Deep tunnelling of CD₃ in nitrosoethane

The CD₃ group of nitrosoethane (SMILES CCN=O), with the dihedral O–N–C–C near 125°, turns about its C–C bond. In cm⁻¹, on 2π-periodic functions,

H = −3.34 d²/dφ² + V, V = 950(1 − cos 3φ)/2 + 15(1 − cos 6φ)/2.

V was fitted to MP2/def2-TZVPP energies along a relaxed scan, and F = 3.34 comes from the reduced moment of inertia; the rounded numbers define H.

The ground state, of energy E₀, has period 2π/3. The lowest level whose state gains a phase exp(2πi/3) over that angle lies higher by δ. Bound δ without subtracting two energies. All claims are about this model, not about experiment.

Bounds on E₀, δ and the integrals M and R are rounded outwards (lower ones down, upper ones up), but the tabulated q± and ψ± to the nearest. Ratios, percentages and bounds on δ come from the printed numbers.

Put θ = 3φ, let ψ be the ground state, and write M = ∫ψ² dθ and R = ∫ψ⁻² dθ over one period. Write the other state as fψ, with f(θ + 2π) = exp(2πi/3)f(θ). Then δ = min 30.06∫ψ²|f′|²/∫ψ²|f|². Over any period f changes by √3|f|, so by Cauchy–Schwarz 3|f|² ≤ R∫ψ²|f′|², and δ ≥ 90.18/(MR). Since 4·15 < 950, V rises all the way from θ = 0 to π, and ψ falls. Now try f = 1 + (exp(2πi/3) − 1)t, with t(θ) = R⁻¹∫₀^θ ψ⁻². It has |f|² = 1 − 3t(1 − t), and ψ²t ≤ θ/R up to π, so ∫ψ²|f|² ≥ M − 3π²/R and δ ≤ 90.18/(MR − 3π²).

A rough E₀ is enough. With c = cos θ, exp(2.76c) has local energy 261.0149 − 392.0344c + 213.9851c² ≥ 81.4, which is Barta's lower bound. The state cos^10(θ/2) has ⟨c⟩ = 10/11 and energy 30.06·10²/76 + 950/22 + 15·21/(11·12) ≈ 39.55 + 43.18 + 2.39. So 81.4 ≤ E₀ ≤ 85.2.

Start at the barrier top with ψ = 1, ψ′ = 0, and follow ψ″ = qψ, q = (V − E₀)/30.06, into the well. By Sturm's comparison a larger q makes ψ larger. On 6 steps of 30°, use q₊ = (max V − 81.4)/30.06 or q₋ = (min V − 85.2)/30.06, with values of ψ± at each step's end:

θ | V | q₋ | q₊ | ψ₋ | ψ₊
180° to 150° | 950.0 to 890.1 | 26.78 | 28.90 | 7.54 | 8.37
150° to 120° | 890.1 to 723.8 | 21.24 | 26.90 | 89.0 | 128
120° to 90° | 723.8 to 490.0 | 13.47 | 21.37 | 684 | 1530
90° to 60° | 490.0 to 248.8 | 5.441 | 13.59 | 2940 | 11900
60° to 30° | 248.8 to 67.4 | −0.5926 | 5.567 | 6330 | 51500
30° to 0° | 67.4 to 0.0 | −2.834 | −0.4661 | held | 113000

The first entries are cosh(5.175π/6) and cosh(5.375π/6). ψ₋ is held constant from the step on which it would turn down, since the true ψ keeps rising. Integrating exactly, M ≤ 2∫ψ₊² ≤ 8.57×10⁹ and R ≤ 2∫ψ₋⁻² ≤ 0.387, which already proves δ ≥ 2.71×10⁻⁸ cm⁻¹. The table refines the steps, and its starred rows use 84.876 ≤ E₀ ≤ 84.877, from 13 plane waves and a Schur complement.

steps | M | R | δ | upper/lower | time
6 | [6.93×10⁷, 8.57×10⁹] | [0.372, 0.387] | [2.71×10⁻⁸, 3.50×10⁻⁶] | 130 | 2 ms
20 | [4.39×10⁸, 1.96×10⁹] | [0.3724, 0.3751] | [1.22×10⁻⁷, 5.52×10⁻⁷] | 4.5 | 3 ms
100 | [7.77×10⁸, 1.14×10⁹] | [0.3727, 0.3739] | [2.11×10⁻⁷, 3.12×10⁻⁷] | 1.48 | 7 ms
500 | [8.70×10⁸, 1.02×10⁹] | [0.37287, 0.37376] | [2.36×10⁻⁷, 2.78×10⁻⁷] | 1.18 | 40 ms
2500 | [8.89×10⁸, 9.95×10⁸] | [0.37289, 0.37374] | [2.42×10⁻⁷, 2.73×10⁻⁷] | 1.13 | 200 ms
2500* | [8.97×10⁸, 9.08×10⁸] | [0.373649, 0.373662] | [2.657×10⁻⁷, 2.691×10⁻⁷] | 1.013 | 200 ms
20000* | [9.017×10⁸, 9.030×10⁸] | [0.3736547, 0.3736565] | [2.6726×10⁻⁷, 2.6766×10⁻⁷] | 1.0015 | 1.5 s

At 2500 steps the rough E₀ accounts for 89% of ln(upper/lower). In the end E₀ is known to 0.001 cm⁻¹ and δ to 4.0×10⁻¹⁰, or 0.15% of itself; subtraction would need both levels to 12 digits (uncertified, it gives 2.6746×10⁻⁷). Half a tunnelling period of the CD₃ group in nitrosoethane is about 6.2×10⁻⁵ s. Mathieu's deep-well formula 180.36·√(2/π)·s^(3/4)·exp(−4√s), with s = 950/30.06 ≈ 31.6035 and the term 15(1 − cos 6φ)/2 ignored, gives 3.29×10⁻⁷, or 1.23 times the lower bound.

Gaps and ratios use the printed bounds unless stated. Intermediate decimals and uncertified values are each rounded from full precision. The final bounds are the row with 20000 steps, and the worked staircase is the first row.